The mixture A₅B₃C₃ in a one-dimensional trap, with contact forces

Five bosons A of mass 4, three bosons B of mass 6 and three bosons C of mass 1 move in ℝ, each with p²/2m + ½mx² (ħ = ω = 1). A pair at distance r has V = 0.5δ(r) for AA, V = 0.5δ(r) for AB, V = 0.5δ(r) for AC, V = 0.25δ(r) for BB, V = 0.5δ(r) for BC and V = 0.25δ(r) for CC. E is the ground-state energy.

Bounds, including those on the pairs' levels, are rounded outwards (lower ones down, upper ones up). The gap and its percentage come from the printed numbers.

The total mass is 20 + 18 + 3 = 41. Post's identity makes H − 1/2 a sum of pair terms ½wp² + ½kr² + V, with k = mm′/41 and w = (m + m′)²/(41mm′). For gδ(r) the lowest level is η√(wk), where 2Γ(¾ − η/2)/Γ(¼ − η/2) = −γ and γ = g/(w³k)^¼.
pair | number | k | w | √(wk) | γ | η | level ≥
AA | 10 | 16/41 | 4/41 | 0.1951 | 3.624 | 1.2322 | 0.2404
AB | 15 | 24/41 | 25/246 | 0.2439 | 3.1758 | 1.2023 | 0.2932
AC | 15 | 4/41 | 25/164 | 0.12195 | 3.667 | 1.23479 | 0.1505
BB | 3 | 36/41 | 4/41 | 0.29268 | 1.47946 | 1.00002 | 0.2926
BC | 9 | 6/41 | 49/246 | 0.17073 | 2.71133 | 1.16400 | 0.1987
CC | 3 | 1/41 | 4/41 | 0.04878 | 3.624 | 1.2322 | 0.0601
So E ≥ 0.5 + 10 × 0.2404 + 15 × 0.2932 + 15 × 0.1505 + 3 × 0.2926 + 9 × 0.1987 + 3 × 0.0601 = 12.4059.

The internal kinetic energy of A₅, B₃ and C₃ can be reshared, since any normalized mix of pᵢ − P/N, pⱼ − P′/N′ and two species' relative momentum is conjugate to r, with P and P′ their total momenta. A share s from N bosons of total mass M gives like pairs w = 4s/M, and n unlike pairs √w = Σ√(s(N − 1)²/Mn) + √((M + M′)²/41MM′n). A gives 0.511 (was 20/41) to AA, 0.412 (was 18/41) to AB and 0.077 (was 3/41) to AC; B gives 0.597 (was 20/41) to AB, 0.321 (was 18/41) to BB and 0.082 (was 3/41) to BC; C gives 0.533 (was 20/41) to AC, 0.389 (was 18/41) to BC and 0.078 (was 3/41) to CC (0.13 s to optimize).
pair | w, rounded down | √(wk) | γ | η | level ≥
AA | 0.511 × 1/5 ≥ 0.10220 | 0.1997 | 3.500 | 1.2245 | 0.2445
AB | [√(0.412 × 4/75) + √(0.597 × 2/135) + √(361/55350)]² ≥ 0.10435 | 0.24715 | 3.1135 | 1.19768 | 0.2960
AC | [√(0.077 × 4/75) + √(0.533 × 4/45) + √(529/36900)]² ≥ 0.16118 | 0.1254 | 3.517 | 1.2256 | 0.1536
BB | 0.321 × 2/9 ≥ 0.071333 | 0.25027 | 1.87108 | 1.06557 | 0.2666
BC | [√(0.082 × 2/81) + √(0.389 × 4/27) + √(49/2214)]² ≥ 0.18820 | 0.1660 | 2.829 | 1.1746 | 0.1949
CC | 0.078 × 4/3 ≥ 0.10400 | 0.05036 | 3.454 | 1.2216 | 0.0615
Now E ≥ 0.5 + 10 × 0.2445 + 15 × 0.2960 + 15 × 0.1536 + 3 × 0.2666 + 9 × 0.1949 + 3 × 0.0615 = 12.4274.

From above take exp(−½Σar²), with a = 0.14 for AA, 0.21 for AB, 0.027 for AC, 0.59 for BB, 0.074 for BC and 0.0067 for CC. A pair has ⟨r²⟩ = (1/2)R and ⟨δ⟩ = 1/√(πR), where R is its resistance in a network of conductances a. Modes within A have stiffness 5 × 0.14 + 3 × 0.21 + 3 × 0.027 = 1.411, within B have stiffness 5 × 0.21 + 3 × 0.59 + 3 × 0.074 = 3.042 and within C have stiffness 5 × 0.027 + 3 × 0.074 + 3 × 0.0067 = 0.3771. Energies are rounded up.
pair | R | (1/4)a(1/m + 1/m′) | (1/4)kR | ⟨V⟩ | all such pairs
AA | 2/1.411 ≈ 1.417 | 0.0175 | 0.1383 | 0.2370 | 3.9280
AB | (4/5)/1.411 + (2/3)/3.042 + 1/3.402 ≈ 1.080 | 0.0219 | 0.1581 | 0.2715 | 6.7725
AC | (4/5)/1.411 + (2/3)/0.3771 + 1/0.9548 ≈ 3.382 | 0.0085 | 0.0825 | 0.1534 | 3.6660
BB | 2/3.042 ≈ 0.6575 | 0.0492 | 0.1444 | 0.1740 | 1.1028
BC | (2/3)/3.042 + (2/3)/0.3771 + 1/1.02486 ≈ 2.9628 | 0.0216 | 0.1084 | 0.1639 | 2.6451
CC | 2/0.3771 ≈ 5.304 | 0.0034 | 0.0324 | 0.0613 | 0.2913
With the centre of mass, E ≤ 18.9057.

So 12.4274 ≤ E ≤ 18.9057. The gap 6.4783 is 59% of the trial state's Σ|⟨V⟩| = 10.9, and resharing gained little. Gaussians of the unrounded widths overshoot the reshared levels by totals of 1.4883 for AA, 2.3663 for AB, 1.4132 for AC, 0.2368 for BB, 0.8395 for BC and 0.1113 for CC, leaving 0.0229 for the trial state's extra kinetic energy and rounding.

Changing only AB gives:
V for AB | A's share to AB | Post | reshared | upper
−0.5δ(r) | 0.912 | −10.354 | −4.412 | 8.085
0.25δ(r) | 0.306 | 11.738 | 11.786 | 16.745
δ(r) | 0.507 | 12.891 | 12.962 | 22.609